Be³⁺ in a spherical cavity: hypervirial bounds

In atomic units, H = −½∇² − 4/r acts in the 3D continuum region r < 1.5, with ψ = 0 at r = 1.5. Use moments of the density to locate E, the second level with ℓ = 0, and its force on the wall at r = R = 1.5, meaning −∂E/∂R at fixed potential. Levels are counted within that sector.

Bounds, including intermediate ones, are rounded outwards (lower ones down, upper ones up). Gaps come from the printed numbers.

With r = 1.5x and e = 4.5E, u = r × (radial function) obeys −u″ + Qu = eu, where Q = −12/x. Let ∫u² dx = 1 and w = u′(1)². For g(0) = 0, the commutator with g∂ + ∂g gives ⟨Dg⟩ = g(1)w, where Dg = ½g‴ + 2(e − Q)g′ − Q′g. So
  g = x: w = 2e + 12⟨1/x⟩
  g = x²: w = 4e⟨x⟩ + 36
  g = x³: w = 6e⟨x²⟩ + 3 + 60⟨x⟩
  g = x⁴: w = 8e⟨x³⟩ + 12⟨x⟩ + 84⟨x²⟩
  g = x⁵: w = 10e⟨x⁴⟩ + 30⟨x²⟩ + 108⟨x³⟩
  g = x⁶: w = 12e⟨x⁵⟩ + 60⟨x³⟩ + 132⟨x⁴⟩
  g = x⁷: w = 14e⟨x⁶⟩ + 105⟨x⁴⟩ + 156⟨x⁵⟩
  g = x⁸: w = 16e⟨x⁷⟩ + 168⟨x⁵⟩ + 180⟨x⁶⟩
If Dg > 0 inside and g(1) ≤ 0, the two sides have opposite signs, so no level has that e. Dg is linear in e, so checking two energies excludes all between. The windows below are placed knowing the levels, from local-energy bounds.

g = x − 44x² + 390x³ − 1521x⁴ + 3320x⁵ − 4405x⁶ + 3555x⁷ − 1611x⁸ + 315x⁹ has g(1) = 0 and
  x·Dg = e(2x − 176x² + 2340x³ − 12168x⁴ + 33200x⁵ − 52860x⁶ + 49770x⁷ − 25776x⁸ + 5670x⁹) + 12 − 414x + 5148x² − 28164x³ + 94260x⁴ − 208185x⁵ + 283932x⁶ − 210600x⁷ + 64260x⁸.
At e = −16 that is 12 − 446x + 7964x² − 65604x³ + 288948x⁴ − 739385x⁵ + 1129692x⁶ − 1006920x⁷ + 476676x⁸ − 90720x⁹, which stays above 0.19 on 0 < x < 1, coming closest near x = 0.32.
At e = −10 that is 12 − 434x + 6908x² − 51564x³ + 215940x⁴ − 540185x⁵ + 812532x⁶ − 708300x⁷ + 322020x⁸ − 56700x⁹, which stays above 0.39 on 0 < x < 1, coming closest near x = 0.57.
This excludes −16 ≤ e ≤ −10.

g = −3x² + 39x³ − 198x⁴ + 516x⁵ − 757x⁶ + 634x⁷ − 284x⁸ + 53x⁹ has g(1) = 0 and
  x·Dg = e(−12x² + 234x³ − 1584x⁴ + 5160x⁵ − 9084x⁶ + 8876x⁷ − 4544x⁸ + 954x⁹) + 9x − 36x² − 1152x³ + 10308x⁴ − 33354x⁵ + 51192x⁶ − 37764x⁷ + 10812x⁸.
At e = 14 that is 9x − 204x² + 2124x³ − 11868x⁴ + 38886x⁵ − 75984x⁶ + 86500x⁷ − 52804x⁸ + 13356x⁹, which stays above 0.061x on 0 < x < 1, coming closest near x = 0.72.
At e = 19 that is 9x − 264x² + 3294x³ − 19788x⁴ + 64686x⁵ − 121404x⁶ + 130880x⁷ − 75524x⁸ + 18126x⁹, which stays above 0.13x on 0 < x < 1, coming closest near x = 0.81.
This excludes 14 ≤ e ≤ 19.

Local-energy bounds show that the second level is the only one between e = −10 and 14, with the next Δ ≈ 44.6 higher. For each degree of g, linear programs extend chains of excluded windows inwards from those two values until the steps become small, each aimed part of the way to the known level and checked exactly. On what is left, any g with g(1) = 1 puts w between the extremes of Dg.
degree | new windows | e ≥ | e ≤ | gap/Δ | w ≥ | w ≤ | seconds
4 | 0 | −10 | 14 | 0.54 | – | – | 0.05
6 | 0 | −10 | 14 | 0.54 | – | – | 0.06
8 | 5 | −5 | 14 | 0.43 | 27 | 67 | 0.2
10 | 14 | −1.2 | 3.2 | 0.099 | 33.3 | 43.0 | 0.6
12 | 34 | 0.3 | 1.6 | 0.029 | 36.7 | 39.4 | 1
14 | 9 | 0.38 | 1.32 | 0.021 | 36.8 | 39.0 | 0.6
16 | 2 | 0.40 | 1.31 | 0.020 | 36.8 | 38.9 | 0.4
The best of these give 0.08 ≤ E ≤ 0.30, and the force w/(2R³) = w/6.75 lies between 5.45 and 5.77.

The eigenfunction has e ≈ 0.92, ⟨1/x⟩ ≈ 3.016, ⟨x⟩ ≈ 0.5513 and ⟨x²⟩ ≈ 0.3529 (uncertified), so the first relation reads w ≈ 1.84 + 36.19 ≈ 38.0.